Bazley's bounds for Hooke's atom

Two electrons in ℝ³ have H = ½(p₁² + p₂² + r₁² + r₂²) + V in oscillator units, with V = 20/r at distance r. In atomic units that is ω = 1/400. E is the lowest level with relative angular momentum 3 (a triplet) and an unexcited centre of mass.

Bounds are rounded outwards (lower ones down, upper ones up). Gaps come from the printed numbers.

Write the state as f(r) times the free r³ exp(−r²/4). On f, H = 6 + K + V, and means ⟨…⟩ have the weight r⁸ exp(−r²/2). Here Krᵏ = k rᵏ − k(k + 7) rᵏ⁻², so Kr² = −18 + 2r² and Kr⁴ = −44r² + 4r⁴. ⟨Krᵏ⟩ = 0 and ⟨r⟩ = μ = (128/35)√(2/π) ≈ 2.917978 give ⟨r⁻¹⟩ = (1/8)μ, ⟨r²⟩ = 9, ⟨r³⟩ = 10μ, ⟨r⁴⟩ = 99, ⟨r⁵⟩ = 120μ, ⟨r⁶⟩ = 1287, ⟨r⁷⟩ = 1680μ, ⟨r⁸⟩ = 19305 and ⟨r⁹⟩ = 26880μ.

K has eigenfunctions f₀ = 1, f₁ = 1 − (1/9)r² and f₂ = 1 − (2/9)r² + (1/99)r⁴, at 0, 2 and 4, and ⟨f₁²⟩ = ⟨1 − (2/9)r² + (1/81)r⁴⟩ = 1 − 2 + 11/9 = 2/9 and ⟨f₂²⟩ = ⟨1 − (4/9)r² + (62/891)r⁴ − (4/891)r⁶ + (1/9801)r⁸⟩ = 1 − 4 + 62/9 − 52/9 + 65/33 = 8/99. If P projects on the first n, Schwarz's inequality gives Bazley's V ≥ P(PV⁻¹P)⁻¹P. K plus this smaller operator is an n × n matrix with all other levels untouched, so its levels are lower bounds. V⁻¹ = r/20 needs
⟨f₀|r|f₀⟩ = ⟨r⟩ = μ
⟨f₀|r|f₁⟩ = ⟨r − (1/9)r³⟩ = μ − (10/9)μ = −(1/9)μ
⟨f₁|r|f₁⟩ = ⟨r − (2/9)r³ + (1/81)r⁵⟩ = μ − (20/9)μ + (40/27)μ = (7/27)μ
⟨f₀|r|f₂⟩ = ⟨r − (2/9)r³ + (1/99)r⁵⟩ = μ − (20/9)μ + (40/33)μ = −(1/99)μ
⟨f₁|r|f₂⟩ = ⟨r − (1/3)r³ + (31/891)r⁵ − (1/891)r⁷⟩ = μ − (10/3)μ + (1240/297)μ − (560/297)μ = −(13/297)μ
⟨f₂|r|f₂⟩ = ⟨r − (4/9)r³ + (62/891)r⁵ − (4/891)r⁷ + (1/9801)r⁹⟩ = μ − (40/9)μ + (2480/297)μ − (2240/297)μ + (8960/3267)μ = (347/3267)μ.
Normalized, V⁻¹ ≈ [[0.1459, −0.03439, −0.005184], [−0.03439, 0.1702, −0.04766], [−0.005184, −0.04766, 0.1918]], which is inverted before rounding.
n = 1 gives the level 20/(μ) ≈ 6.854, but f₁ stays at 2, so only E − 6 ≥ 2.
For n = 2, inverting and adding K gives [[7.197, 1.454], [1.454, 8.169]], with lowest eigenvalue 7.683 − √(0.486² + 1.454²) ≈ 6.150, but f₂ stays at 4, so only E − 6 ≥ 4.
For n = 3, inverting and adding K gives [[7.261, 1.636, 0.603], [1.636, 8.683, 1.705], [0.603, 1.705, 9.655]], with lowest eigenvalue 6.119, but f₃ stays at 6, so only E − 6 ≥ 6.

From above, ⟨1/r − (1/9)r⟩ = (1/8)μ − (1/9)μ = (1/72)μ and ⟨1/r − (2/9)r + (1/81)r³⟩ = (1/8)μ − (2/9)μ + (10/81)μ = (17/648)μ give the Ritz matrix [[7.2949, 1.7194], [1.7194, 8.8897]], with lowest eigenvalue 8.0923 − √(0.7974² + 1.7194²) ≈ 6.197. Here are the bounds on E − 6, with gaps relative to V's shift of this level, about 6.12.
n | lower | upper | gap
1 | 2.000 | 7.295 | 87%
2 | 4.000 | 6.197 | 36%
4 | 6.119271273 | 6.119271315 | 6.9×10⁻⁷%
8 | 6.119271285 | 6.119271300 | 2.5×10⁻⁷%
16 | 6.1192712893 | 6.1192712940 | 7.7×10⁻⁸%
Even functions miss the cusp f′(0)/f(0) = 5/2. Altogether 12.1192712893 ≤ E ≤ 12.1192712940.